Certifying the spin gap of 1,3,5-trimethylenebenzene in the Hubbard model

The molecule is C₉H₉, with the SMILES [CH2]c1cc([CH2])cc([CH2])c1. Its nine carbons, numbered in that order, have one π orbital each, and the nine bonds are 1–2–3–4–5, 6–7–8, 2–9, 4–6 and 7–9. The Hamiltonian is H = −t Σ hᵢⱼ + U Σ nᵢ↑nᵢ↓, where hᵢⱼ = Σσ (c†ᵢσ cⱼσ + h.c.) hops along a bond. Here t = 1 and U = 4, so energies are in units of t.

For nine π electrons in this finite lattice model, E(S) is the lowest energy with total spin S. Which spin lies lowest, and by how much?

Bounds are rounded outwards (lower ones down, upper ones up). Gaps and ratios come from the rounded numbers.

The Hückel levels are ±2.236, ±1.414 (twice) and 0 (three times), so nine free electrons leave an open shell, with three in the three orbitals at 0. That level is spanned by |1⟩ − |3⟩ + |5⟩, |1⟩ − |3⟩ + |6⟩ − |8⟩ and 2|1⟩ − |3⟩ + |6⟩ − |9⟩. Atoms 1, 3, 5, 6, 8 and 9 form one sublattice, against three in the other, so Lieb's theorem gives S = 3/2, but not the size of the gap. The table has the first four of the five possible spins.

S | multiplets | free electrons | E(S) ≤ (numerical eigenvector)
1/2 | 8,820 | −10.13 | −4.615
3/2 | 5,760 | −10.13 | −4.827
5/2 | 1,215 | −7.30 | −3.541
7/2 | 80 | −4.47 | −1.976

The trial states suggest Δ = E(1/2) − E(3/2) ≈ 0.212, but a positive lower bound on Δ needs a lower bound on E(1/2) above −4.827. We minimize ⟨H⟩ over moments for which ⟨A†B⟩ is a positive semidefinite matrix, and verify the dual solution in interval arithmetic. The sector enters as ⟨A†Z⟩ = 0 for Z = Σnᵢ − 9 and the total Sᶻ − S and S⁺, which annihilate a multiplet's top state. Moments are averaged over particle–hole conjugation and the six permutations of the atoms that preserve H. Rung 0 draws A and B from 1, cᵢσ, nᵢ, nᵢ↑nᵢ↓, cᵢ↑cᵢ↓ and the spins Sᵢ, and each later rung adds a family, all together with adjoints, spin-rotated images and i ↔ j.

rung | added | moments | seconds | E(1/2) ≥ | E(3/2) ≥ | Δ ≥ | Δ ≤
0 | – | 75 and 75 | 0.1 | −10.129 | −10.129 | −5.302 | 5.514
1 | nᵢ↓cᵢ↑ on the 9 atoms | 99 and 99 | 0.1 | −5.758 | −5.277 | −0.931 | 0.662
2 | Sᶻᵢcⱼ↑ + S⁻ᵢcⱼ↓ on the 9 bonds | 174 and 174 | 0.3 | −5.096 | −4.998 | −0.269 | 0.383
3 | Sᶻᵢcₖ↑ + S⁻ᵢcₖ↓ on the 12 pairs i, k two bonds apart | 341 and 341 | 1.2 | −4.968 | −4.950 | −0.141 | 0.335
4 | c†ⱼ↓cᵢ↑cᵢ↓ on the 9 bonds | 496 and 496 | 2.3 | −4.960 | −4.944 | −0.133 | 0.329
5 | nᵢcⱼ↑ on the 9 bonds | 677 and 677 | 4.8 | −4.922 | −4.916 | −0.095 | 0.301
6 | c†c and cc on all 36 pairs (the D, Q and G conditions) | 1005 and 1005 | 12 | −4.895 | −4.904 | −0.068 | 0.289
7 | the spin-½ parts of c†cc, one factor per atom, on the 12 connected triples | 1904 and 1904 | 69 | −4.839 | −4.871 | −0.012 | 0.256

No rung proves Δ > 0: the last leaves 0.224 between the bounds on E(1/2), which is 1.1 times the expected gap. The differences of each rung's two lower bounds, −0.481, −0.098, −0.018, −0.016, −0.006, 0.009 and 0.032 from rung 1 on, are only estimates, and rungs 1, 2, 3, 4 and 5 have the sign opposite to the trial states'.

Fixing Sᶻ = 1/2 alone could never prove this order, since the quartet has such a component too. At rung 7 the bound with no condition on the spin is −4.924, against −4.839 for S = 1/2.

Some uncertified moments at rung 7, beside the symmetry-averaged trial states', are:

moment | S = 1/2, optimum | S = 1/2, trial | S = 3/2, optimum | S = 3/2, trial
⟨Sᶻ₁⟩ | 0.112 | 0.103 | 0.371 | 0.370
⟨Sᶻ₂⟩ | −0.067 | −0.074 | −0.141 | −0.154
⟨Sᶻ₃⟩ | 0.122 | 0.138 | 0.271 | 0.285
⟨h₁₂⟩ | 0.876 | 0.767 | 0.922 | 0.943
⟨h₂₃⟩ | 0.904 | 0.931 | 0.888 | 0.879
electrons per orbital at −2.236 | 1.840 | 1.842 | 1.851 | 1.850
electrons per orbital at −1.414 | 1.759 | 1.729 | 1.758 | 1.761
electrons per orbital at 0.000 | 1.000 | 1.000 | 1.000 | 1.000
electrons per orbital at 1.414 | 0.241 | 0.271 | 0.241 | 0.239
electrons per orbital at 2.236 | 0.160 | 0.158 | 0.149 | 0.150

For other values of U the first rungs give these lower bounds on Δ.

U | E(3/2) ≤ | E(1/2) ≤ | difference | rung 1 | rung 2 | rung 3 | rung 4 | rung 5 | rung 6 | rung 7
1 | −8.401 | −8.284 | 0.117 | −0.327 | −0.085 | −0.023 | −0.023 | −0.018 | 0.084 | 0.090
2 | −6.946 | −6.769 | 0.177 | −0.598 | −0.166 | −0.073 | −0.070 | −0.053 | 0.034 | 0.065
8 | −2.769 | −2.608 | 0.161 | −0.949 | −0.222 | −0.101 | −0.093 | −0.058 | −0.048 | −0.011
16 | −1.443 | −1.354 | 0.089 | −0.643 | −0.104 | −0.030 | −0.026 | −0.010 | −0.007 | 0.008